Testing a 2-RDM bound against second-order perturbation theory: 10 electrons in 8 orbitals of the molecule C=C1C=C1O

The molecule C₄H₄O (SMILES C=C1C=C1O, with its heavy atoms numbered from the left). Bond lengths in Å: C1–C2 1.31; C3–C4 1.33; C4–O 1.32. We keep 10 electrons in 8 localized RHF/6-31G orbitals, and freeze the other 26. Filled in the mean field: 1 = σ(C4–O), 2 = sp(O), 3 = p(O), 4 = π(C3–C4), 5 = π(C1–C2). Empty: 6 = π*(C3–C4), 7 = π*(C1–C2), 8 = σ*(C4–O).

H = Σ h_pq E_pq + ½ Σ (pq|rs)(E_pq E_rs − δ_qr E_ps), where E_pq = a_p†a_q + b_p†b_q, and a and b annihilate up and down electrons. Our bounds are for this finite model, defined by these rounded integrals, with h_pq = h_qp, (pq|rs) = (qp|rs) = (rs|pq) and all others zero. Repulsion integrals under 15 were replaced by their mean field. All energies are in millihartree.
h11 = −5349, h22 = −4879, h33 = −4658, h44 = −3075, h55 = −2307, h66 = −3053, h77 = −2187, h88 = −3986, h12 = −301, h18 = 508, h28 = 111, h34 = −175, h35 = 13, h36 = −346, h37 = 72, h45 = −113, h46 = 491, h47 = −99, h57 = 286, h67 = 160
(11|11) = 836, (11|22) = 590, (11|33) = 635, (11|44) = 337, (11|55) = 187, (11|66) = 424, (11|77) = 221, (11|88) = 739, (22|22) = 891, (22|33) = 693, (22|44) = 236, (22|55) = 148, (22|66) = 303, (22|77) = 170, (22|88) = 558, (33|33) = 730, (33|44) = 259, (33|55) = 161, (33|66) = 332, (33|77) = 185, (33|88) = 579, (44|44) = 444, (44|55) = 252, (44|66) = 449, (44|77) = 312, (44|88) = 363, (55|55) = 458, (55|66) = 228, (55|77) = 443, (55|88) = 198, (66|66) = 494, (66|77) = 286, (66|88) = 450, (77|77) = 479, (77|88) = 238, (88|88) = 713
(12|12) = 35, (13|13) = 60, (16|16) = 19, (18|18) = 185, (23|23) = 84, (28|28) = 38, (36|36) = 44, (38|38) = 27, (46|46) = 125, (47|47) = 42, (57|57) = 126, (67|67) = 20, (68|68) = 30
(11|12) = 27, (11|18) = −84, (11|28) = −53, (11|34) = 36, (11|36) = 54, (11|46) = −117, (11|47) = 34, (11|57) = −41, (11|67) = −39, (22|12) = 37, (22|18) = −168, (22|36) = 119, (22|37) = −24, (22|46) = −59, (22|47) = 20, (22|57) = −25, (22|67) = −24, (33|12) = 29, (33|18) = −157, (33|34) = 17, (33|36) = 117, (33|37) = −24, (33|46) = −69, (33|47) = 22, (33|57) = −28, (33|67) = −27, (44|18) = 64, (44|28) = −23, (44|36) = −43, (44|47) = 41, (44|57) = −71, (55|18) = 22, (55|36) = −16, (55|45) = 19, (55|47) = −61, (55|57) = 29, (66|18) = 66, (66|28) = −29, (66|36) = −34, (66|46) = −33, (66|47) = 55, (66|57) = −64, (77|18) = 32, (77|36) = −23, (77|45) = 29, (77|47) = −59, (77|57) = −27, (88|18) = −38, (88|28) = −43, (88|34) = 32, (88|36) = 40, (88|46) = −121, (88|47) = 37, (88|57) = −47, (88|67) = −39
(12|18) = −25, (12|28) = −26, (13|23) = 38, (13|38) = −28, (13|68) = −26, (14|68) = −16, (16|68) = 19, (18|36) = −66, (18|46) = −32, (23|26) = 26, (23|38) = −17, (34|46) = −28, (45|47) = −16, (45|57) = −28, (46|67) = 45, (48|68) = −18

To see why a bound on the energy E of the lowest singlet is loose, we weaken the correlation. Let F = Σ ε_p n_p, where ε is the diagonal of the Fock matrix, and replace H by F + λ(H − F). Does the bound get the energy right to second order in λ, and which conditions make it do so? The variational 2-RDM (two-electron reduced density matrix) lower bound, or bootstrap, is a semidefinite program. Its unknowns are the one- and two-body moments (expectation values), and it minimizes ⟨H⟩ under conditions that the true state meets. The moments that it finds, the minimizer, need not be those of any state. They can be taken real, and averaged over spin rotations and the changes of orbitals' signs that leave H unchanged. We start with the sum rules ⟨N⟩ = 10, ⟨E_pq N⟩ = 10⟨E_pq⟩ and ⟨S²⟩ = 0, and with ⟨O†O⟩ ≥ 0 for every O that removes two electrons (the P condition), adds two (Q) or moves one (G). At each step we try further conditions, shortlist them by their results, and from that list keep the cheapest that gains at least half as much as the best, as λ → 0 when we aim at weak coupling and otherwise at λ = 1. But if we aim at weak coupling and some get the second order right, we keep the cheapest of those.

For orbital 1, say, α1 = a1†a1, β1 = b1†b1, α1′ = 1 − α1, n1 = E11, m1 = 2 − n1, S1 is its spin, and z1 and s1 project on zero and single occupation. A configuration lists the number of electrons in each orbital. The upper bound comes from a trial state, here the lowest singlet eigenvector, at −23613.342. Its main configurations, with their weights rounded down, are 22222000 92.7%, 22220020 2.8%, 22202200 2.5%, 02222002 0.49%, 12122101 0.41%, 22112200 0.13%. Numbers are computed in floating point unless they are called proved. Proved bounds are rounded outwards. Unproved energies and gains can be off by 1 in their last digit, as we round them so that they add up. Working uses the printed numbers, an expectation value given without working uses the unrounded moments, and a 0 may be a small number rounded.

The ε_p = h_pp + Σ_i [2(pp|ii) − (pi|pi)], summed over filled i, are −1110, −773, −576, −463, −353, 231, 307 and 638. The mean-field determinant has ⟨H⟩ = −23543.
Second-order perturbation theory lowers the energy by λ² times the sum over excitations of a squared matrix element divided by the rise in F. That is 126²/1320 ≈ 12.03 for 55→77, 125²/1388 ≈ 11.26 for 44→66, 185²/3496 ≈ 9.79 for 11→88, 4·66²/2555 ≈ 6.82 for 13→68, 4·32²/2442 ≈ 1.68 for 14→68, 44²/1614 ≈ 1.20 for 33→66, 42²/1540 ≈ 1.15 for 44→77, 38²/2822 ≈ 0.51 for 22→88 and 0.44 for the rest, which add up to 44.88.

At λ = 1, ½ and ¼, the lowest singlet's energy less the determinant's, divided by λ², is −70.342, −53.803 and −48.766. The gaps that P, Q and G leave, divided by λ², are 4.090, 1.394 and 0.865. Their limit as λ → 0 comes from another semidefinite program, for the first- and second-order changes in the moments, and is 0.663. It isn't zero, so P, Q and G get even the second-order energy wrong.

Step 1. We aim at weak coupling, and look at λ = ¼, with the lowest eigenvector there as the trial state. We show a few of the moments, rounded, in units of 10⁻⁶. We mostly pick ones that differ a lot from the trial state's, or that a test below depends on.
moment | meaning | trial state | minimizer
m4 | holes in π(C3–C4) | 1415 | 1420
z4 | π(C3–C4) empty | 684 | 704
m4n7 | holes in π(C3–C4) times electrons in π*(C1–C2) | 198 | 850
m5n6 | holes in π(C1–C2) times electrons in π*(C3–C4) | 4 | 444
n6n7 | electrons in π*(C3–C4) times electrons in π*(C1–C2) | 3 | 730
E61² | a pair from σ(C4–O) to π*(C3–C4) | −3584 | −8009
E83² | a pair from p(O) to σ*(C4–O) | −5849 | −9838
Against the trial state, the minimizer changes the terms of H that move no electrons by +0.067. Among the others, it saves most on moving a pair from p(O) to σ*(C4–O) (−0.027), then a pair from σ(C4–O) to π*(C3–C4) (−0.021), then a pair from π(C3–C4) to π*(C1–C2) (−0.021).
With K = n6 + n7 + n8 electrons excited, ⟨K(K − 1)⟩/⟨K⟩ would be 1 for double excitations alone. It is 1.00 in the trial state and 1.65 in the minimizer, whose excitations come in larger bunches.

To leading order, a double excitation's probability is the square of its amplitude, the moment that moves two electrons from given filled to given empty spin orbitals. So the sum of those squares, divided by half the number of excited electrons, should be at most 1 to that order. It is 0.997 in the trial state and 1.018 in the minimizer, which gets more amplitude than it pays for in excited electrons.

To find the numbered tests, we scan thousands of simple inequalities at the minimizer, and pick a few that it breaks, favouring short ones with a large estimated gain.

(1) The spin of π*(C3–C4) can couple to π(C3–C4) only while that holds one electron, and S4·S6 is −¾ in a singlet and ¼ in a triplet. So S4·S6 ≥ −¾ s4.
⟨¾ s4 + S4·S6⟩ = ¾(13) + (−18) = −8.25, which is impossible. The trial state gives 1.7.

(2) X = α6 + α7 − α4′ − α5′ takes integer values, so X(X − 1) ≥ 0.
⟨½X(X − 1)⟩ = ⟨α4′ + α5′ + α4′α5′ − α4′α6 − α4′α7 − α5′α6 − α5′α7 + α6α7⟩ = 710 + 725 + 108 − 697 − 212 − 112 − 724 + 182 = −20, which is impossible. The trial state gives 0.

Erdahl's T1 condition is ⟨O†O + OO†⟩ ≥ 0 for any sum O of products of three annihilators. The three-body terms cancel. T2 is like T1, but for products of a creator followed by two annihilators. T2′ extends T2 by letting each of its two squares add its own single annihilators, on any of the same orbitals, to O. Braces limit O to some orbitals. Three sets in braces give the orbitals for each of O's three factors. Doublet or quartet limits O to that spin.
A condition's cost is its number of Lagrange multipliers: one for an equation or inequality, and r(r + 1)/2 for each spin block with r rows, which makes 6304 for P, Q and G.
Several candidates are chosen in advance, with each factor on all the filled or all the empty orbitals. They include two blocks of T2′ that we already expect, together, to get the second order right. To search for good orbitals for another condition, we estimate the gains of many choices at the λ that we look at, solve with up to three of the most promising, and list the best at that λ. Other candidates may just take the orbitals of a numbered test. In all we solve with 17 conditions, and list 13.
condition | cost | gap/λ² at 1 | at ½ | at ¼ | as λ → 0
(2) alone | 1 | 4.022 | 1.320 | 0.810 | 0.663
(1) for every choice of orbitals | 56 | 4.090 | 1.392 | 0.845 | 0.609
T1 on {1,2,3,4,8} | 875 | 3.895 | 1.207 | 0.674 | 0.432
T2′ on {3,4,6,7}†{3,4}{4,6,7} | 1588 | 3.440 | 1.045 | 0.628 | 0.442
quartet T1 | 1596 | 3.665 | 1.244 | 0.781 | 0.639
T2′ on {1,2,3,4,5}†{6,7,8}{6,7,8} | 2011 | 3.774 | 1.127 | 0.506 | 0.125
T1 on {1,4,6}{1,3,6,7,8}{3,4,6,7,8} | 2143 | 3.005 | 0.834 | 0.458 | 0.334
doublet T2 on {1,3,4,6}†{1,3,4}{4,6,8} | 2346 | 3.662 | 0.965 | 0.477 | 0.303
T2 on {6,7,8}†{1,2,3,4,5}{1,2,3,4,5} | 3315 | 4.090 | 1.394 | 0.865 | 0.663
T2′ on {6,7,8}†{1,2,3,4,5}{1,2,3,4,5} | 4651 | 4.087 | 1.292 | 0.585 | 0.149
T2 on {6,7,8}†{1,2,3,4,5}{6,7,8} | 5130 | 4.025 | 1.282 | 0.748 | 0.515
T2′ on {1,2,3,4,5}†{6,7,8}{6,7,8} plus T2′ on {6,7,8}†{1,2,3,4,5}{1,2,3,4,5} | 6662 | 3.769 | 1.060 | 0.425 | 0.000
T2 on {1,2,3,4,5}†{1,2,3,4,5}{6,7,8} | 14175 | 3.616 | 1.087 | 0.550 | 0.293
The cheapest that gets the second order right, to these digits, is T2′ on {1,2,3,4,5}†{6,7,8}{6,7,8} plus T2′ on {6,7,8}†{1,2,3,4,5}{1,2,3,4,5}. We keep T2′ on {1,2,3,4,5}†{6,7,8}{6,7,8} plus T2′ on {6,7,8}†{1,2,3,4,5}{1,2,3,4,5}.

Step 2. We aim at full strength, and look at λ = 1. The unit is now 10⁻⁴.
moment | meaning | trial state | minimizer
m4n7 | holes in π(C3–C4) times electrons in π*(C1–C2) | 72 | 510
m5n7 | holes in π(C1–C2) times electrons in π*(C1–C2) | 1190 | 1263
n6n7 | electrons in π*(C3–C4) times electrons in π*(C1–C2) | 42 | 492
E74 | an electron from π(C3–C4) to π*(C1–C2) | 313 | 212
E74² | a pair from π(C3–C4) to π*(C1–C2) | −500 | −919
Against the trial state, the minimizer changes the terms of H that move no electrons by +8.17. Among the others, it saves most on moving an electron from π(C3–C4) to π*(C1–C2) (−2.32), then a pair from π(C3–C4) to π*(C1–C2) (−1.76), then a pair from σ(C4–O) to σ*(C4–O) (−1.02).
⟨K(K − 1)⟩/⟨K⟩ is 1.69, against 1.06 in the trial state.

(3) X = α4′ + α5′ − α7 takes integer values, so X(X − 1) ≥ 0.
⟨½X(X − 1)⟩ = ⟨α7 + α4′α5′ − α4′α7 − α5′α7⟩ = 340 + 87 − 127 − 320 = −20, which is impossible. The trial state gives 0.3.

(4) This tests the amplitude for moving an electron from π(C3–C4) to π*(C1–C2) with the T1 operators u = b4a5a7, v = a5a7b7 and w = a5a6b6, writing (u,v) for ⟨u†v + vu†⟩.
(u,u) = ⟨β4α5α7 + β4′α5′α7′⟩ = ⟨α7 + β4′α5′ − β4′α7 − α5′α7⟩ = 340 + 97 − 128 − 320 = −11, which is already impossible
(v,v) = ⟨α5α7β7 + α5′α7′β7′⟩ = ⟨α5′ − α5′α7 − α5′β7 + α7β7⟩ = 329 − 320 − 312 + 330 = 27
(w,w) = ⟨α5α6β6 + α5′α6′β6′⟩ = ⟨α5′ − α5′α6 − α5′β6 + α6β6⟩ = 329 − 102 − 101 + 332 = 458
(u,v) = ⟨−b7†b4α5′ + b7†b4α7⟩ = −(−20) + 6 = 26
(u,w) = ⟨a6†b6†b4a7⟩ = −66
(v,w) = ⟨a7†b7†b6a6⟩ = 68
For O = 5u − 3v + w, (O,O) = 25(−11) + 9(27) + 458 − 30(26) + 10(−66) − 6(68) = −1422, which is impossible. The trial state gives 280.

We can ask that a few orbitals have a positive reduced density matrix, with only the electron numbers and spins that the other orbitals can complete. Its higher moments are new unknowns, shared with any other condition on those orbitals.
We solve with 9 conditions, and list 7.
condition | cost | gap/λ² at 1 | at ½ | at ¼ | as λ → 0
T1 on {5}{6,7}{4,6,7} | 42 | 2.775 | 0.801 | 0.344 | 0.000
(3) for every choice of orbitals | 56 | 3.468 | 0.971 | 0.391 | 0.000
density matrix of {4,5,6,7} | 902 | 1.537 | 0.454 | 0.193 | 0.000
T1 on {1,2,3,4,5}{6,7,8}{6,7,8} | 1155 | 3.524 | 0.994 | 0.392 | 0.000
density matrices of {3,4,6,7} and {4,5,6,7} | 1804 | 1.293 | 0.361 | 0.152 | 0.000
T1 on {1,4,5,6,7,8} | 2695 | 2.023 | 0.641 | 0.277 | 0.000
T1 on {1,2,3,4,5}{1,2,3,4,5}{6,7,8} | 3315 | 3.239 | 0.916 | 0.369 | 0.000
We keep the density matrix of {4,5,6,7}.

Step 3. We aim at full strength, and look at λ = 1. The unit is now 10⁻⁵.
moment | meaning | trial state | minimizer
m1n8 | holes in σ(C4–O) times electrons in σ*(C4–O) | 2666 | 2909
m4n8 | holes in π(C3–C4) times electrons in σ*(C4–O) | 161 | 1154
m5n8 | holes in π(C1–C2) times electrons in σ*(C4–O) | 102 | 11
n7n8 | electrons in π*(C1–C2) times electrons in σ*(C4–O) | 104 | 871
E81² | a pair from σ(C4–O) to σ*(C4–O) | −14345 | −14736
Against the trial state, the minimizer changes the terms of H that move no electrons by +3.83. Among the others, it saves most on moving a pair from σ(C4–O) to σ*(C4–O) (−0.72), then a pair from p(O) to π*(C3–C4) (−0.60), then an electron from σ(C4–O) to σ*(C4–O) (−0.56).

(5) X = α5′ + β8 − α7 takes integer values, so X(X − 1) ≥ 0.
⟨½X(X − 1)⟩ = ⟨α7 − α5′α7 + α5′β8 − α7β8⟩ = 3185 − 3022 + 3 − 227 = −61, which is impossible. The trial state gives 114.

(6) This tests the amplitude for moving a pair from σ(C4–O) to p(O) with the T2 operators u = b3†a1a8 and v = b1†a3a8.
(u,u) = ⟨α1β3′α8 + α1′β3α8′⟩ = ⟨α1′ − α1′β3′ − α1′α8 + β3′α8⟩ = 857 − 141 − 856 + 174 = 34
(v,v) = ⟨β1′α3α8 + β1α3′α8′⟩ = ⟨α3′ − β1′α3′ + β1′α8 − α3′α8⟩ = 556 − 141 + 598 − 169 = 844
(u,v) = ⟨−a3†b3†b1a1⟩ = −206
For O = 4u + v, (O,O) = 16(34) + 844 + 8(−206) = −260, which is impossible. The trial state gives 245.

We solve with 9 conditions, and list 7.
condition | cost | gap/λ² at 1 | at ½ | at ¼ | as λ → 0
(6) with any coefficients | 3 | 1.524 | 0.436 | 0.188 | 0.000
density matrix of {5,7,8} | 105 | 1.526 | 0.445 | 0.188 | 0.000
T2 on {1,3,6,8} | 2380 | 1.395 | 0.381 | 0.164 | 0.000
T1 on {1,2,3,4,5}{1,2,3,4,5}{6,7,8} | 3315 | 1.443 | 0.400 | 0.171 | 0.000
T2 on {1,3,4,6,8}†{1,3,8}{1,3,4,6,8} | 6600 | 1.146 | 0.213 | 0.076 | 0.000
T1 on {1,2,3,4,5,6,8} | 6958 | 1.112 | 0.218 | 0.070 | 0.000
T2 on {1,2,3,4,5}†{1,2,3,4,5}{6,7,8} | 14175 | 1.356 | 0.358 | 0.144 | 0.000
We keep T2 on {1,3,4,6,8}†{1,3,8}{1,3,4,6,8}.

Step 4. We aim at full strength, and look at λ = 1. The unit is now 10⁻⁴.
moment | meaning | trial state | minimizer
m3m4 | holes in p(O) times holes in π(C3–C4) | 15 | 35
m4n8 | holes in π(C3–C4) times electrons in σ*(C4–O) | 16 | 55
n7n8 | electrons in π*(C1–C2) times electrons in σ*(C4–O) | 10 | 33
E63 | an electron from p(O) to π*(C3–C4) | −394 | −428
E61E83 | electrons from σ(C4–O) to π*(C3–C4) and from p(O) to σ*(C4–O) | −594 | −643
Against the trial state, the minimizer changes the terms of H that move no electrons by +3.19. Among the others, it saves most on moving two electrons from σ(C4–O) and p(O) to π*(C3–C4) and σ*(C4–O) (−0.63), then an electron from p(O) to π*(C3–C4) (−0.40), then a pair from π(C3–C4) to π*(C3–C4) (−0.35).

We solve with 6 conditions, and list 5.
condition | cost | gap/λ² at 1 | at ½ | at ¼ | as λ → 0
density matrix of {3,4,6,7} | 902 | 0.961 | 0.190 | 0.070 | 0.000
density matrices of {3,4,5,6} and {3,4,6,7} | 1804 | 0.912 | 0.178 | 0.065 | 0.000
T1 on {1,2,3,4,5}{1,2,3,4,5}{6,7,8} | 3315 | 1.141 | 0.213 | 0.076 | 0.000
T2 on {6,7,8}†{1,2,3,4,5}{6,7,8} | 5130 | 1.124 | 0.213 | 0.076 | 0.000
T1 on {1,4,5,6,7,8}{1,4,5,6,7,8}{2,3,4,5,6,7,8} | 11428 | 1.005 | 0.192 | 0.057 | 0.000
We keep the density matrix of {3,4,6,7}.

At λ = 1 the gap is now 0.961, and the error in the second-order energy has gone from 0.663 to 0.000. Leaving out each addition in turn would lose 0.010, 0.819, 0.332 and 0.185 at λ = 1. For comparison, P, Q and G would leave 1.110 with all of T1 at a cost of 15792, or 0.099 with all of T2′ at a cost of 164856.

For the conditions that we kept, the Lagrange multipliers write H as a constant plus terms with nonnegative expectation values (a sum-of-squares certificate, too long to print). Rounding them and the trial state, checking in exact arithmetic and rounding the result outwards proves −23614.304 ≤ E ≤ −23613.342.
Evaluating the certificate in the trial state shows where the remaining gap is, rounded so as to add up: 0.058 in P, 0.149 in Q, 0.464 in G, 0.038 in T2′ on {1,2,3,4,5}†{6,7,8}{6,7,8} plus T2′ on {6,7,8}†{1,2,3,4,5}{1,2,3,4,5}, 0.053 in the density matrix of {4,5,6,7}, 0.140 in T2 on {1,3,4,6,8}†{1,3,8}{1,3,4,6,8} and 0.059 in the density matrix of {3,4,6,7}.